A spin glass with local fields on the Shastry–Sutherland lattice, repeating every 16 sites

The infinite Shastry–Sutherland lattice has sites (1,−2), (−2,−1), (2,1), (−1,2), repeated with periods (6,0) and (0,6), with metric R² = x² + y². Spins σ = ±1 have H = −Σ J σσ′ − Σ η σ, with bonds on the pairs at R² = 8 and those at 10. The couplings have periods (12,0) and (0,12). A cell's sites are a (1,−2), b (7,−2), c (−2,−1), d (4,−1), e (2,1), f (8,1), g (−1,2), h (5,2), i (1,4), j (7,4), k (−2,5), l (4,5), m (2,7), n (8,7), o (−1,8), p (5,8). Two letters name a bond, which may cross into the next cell. Unless listed, J = 1 and η = 0.

Sample 1: J = −1 on bf, cg, co, eg, hj, mp; η = −1 on a, m; η = 1 on b; η = −2 on f; η = 2 on d, g.
Sample 2: J = −1 on co, dh, jk, jl, no; η = −1 on o; η = 1 on c; η = −2 on l; η = 2 on a, j.
Sample 3: J = −1 on ae, bn, de, fg, ko, np; η = −1 on c, n; η = 1 on d, k; η = −2 on a, g, j; η = 2 on h, i.
Sample 4: J = −1 on ae, bd, cf, cg, ko, lp; η = −1 on a; η = 1 on j; η = −2 on h, o.

Bound each sample's ground-state energy per cell, E₀, over all configurations of the infinite lattice.

Per cell, E = −S + 2W, where S is the sum of the strengths |J| and |η|, and W is that sum over the broken (positive) terms. A loop with a negative product of J, or a path [a…b] with a negative product of J and its two end fields, must break one of these terms. If such loops and paths are weighted so that those through each term add to at most its strength, their total weight is at most W. Those tried here repeat no letter, paths have at most 6 terms, and loops must close in the infinite lattice.

Sample 1 has S = 49. Its shortest candidates have 3 terms ([ad], [fg], aco, bcf, cfg, egi, fhj, hjl, lmp), and the best weights give W ≥ 7. Breaking ac, ad, bc, eg, fg, hj, lm in every cell would pay for these, but gives bdhf no break. Allowing up to 4, 5 terms (25, 86 candidates) gives 9, 10.
The certificate puts weight 1 on aco, egi, hjl, lmp, [fg]; 1/2 on bcf, [ad], bdhf, [aed], [bcg], [dam], [dhf], cfjkg, [bnom], [fjkg]. So E₀ ≥ −49 + 2·10 = −29.
Setting σ = +1 on the whole cell breaks bf, cg, co, eg, hj, mp, a, f, m (a single letter is a field), so W = 10 and E₀ = −29. The shortest loops and paths proved 70% of W. A ground state can break terms with spare strength only at zero density, and here these are ae, am, bd, bn, bp, de, dp, eh, ik, il, im, jn, kn, ko, mo, no, np.

Sample 2 has S = 48. Its shortest candidates have 3 terms ([ao], aco, deh, hjl, jkn, kno), and the best weights give W ≥ 4. Breaking ao, de, hj, kn in every cell would pay for these, but gives adhe no break. Allowing up to 4, 5 terms (17, 54 candidates) gives 7, 8.
The certificate puts weight 1 on deh, hjl, kno, [ao], acom, fgkj, [aeil], [jnpl]. So E₀ ≥ −48 + 2·8 = −32.
Setting σ = +1 on the whole cell breaks co, dh, jk, jl, no, l, o, so W = 8 and E₀ = −32. The shortest loops and paths proved 50% of W. Strength is spare on ad, bc, bd, bf, bn, bp, cf, cg, dp, eg, fh, gi, ik, im, lm, mp, c, j.

Sample 3 has S = 54. Its shortest candidates have 3 terms ([ad], [gi], [gk], [hj], [jk], [kn], cfg, deh, kno), and the best weights give W ≥ 7. Breaking ad, cf, de, gi, hj, ko, k in every cell would pay for these, but gives acge no break. Allowing up to 4 terms (44 candidates) gives 12.
The certificate puts weight 1 on deh, [ad], [gi], [hj], jlpn; 1/2 on cfg, kno, [gk], [kn], acge, bcon, fgkj, ikom, [ami], [aeg], [cfh], [cbn], [hfj], [ikj]. So E₀ ≥ −54 + 2·12 = −30.
Setting σ = −1 on the whole cell breaks ae, bn, de, fg, ko, np, d, h, i, k, so W = 12 and E₀ = −30. The shortest loops and paths proved 58% of W. Strength is spare on ac, am, ao, bd, bf, bp, co, dp, ei, hl, il, lm, mo, mp.

Sample 4 has S = 46. Its shortest candidates have 3 terms ([hj], ade, bcf, bdp, kno, lmp), and the best weights give W ≥ 6. Breaking ad, bc, bd, hj, kn, lm in every cell would pay for these, but gives ilpm no break. Allowing up to 4, 5 terms (18, 42 candidates) gives 6, 7.
The certificate puts weight 1 on bcf, bdp, kno, lmp, [hj], [aeh], acged. So E₀ ≥ −46 + 2·7 = −32.
Setting σ = −1 on the whole cell breaks ae, bd, cf, cg, ko, lp, j, so W = 7 and E₀ = −32. The shortest loops and paths proved 86% of W. Strength is spare on am, ao, bn, co, dh, ei, fg, fh, fj, gi, gk, hl, ik, il, im, jk, jl, jn, mo, np, o.

All this took 2 s.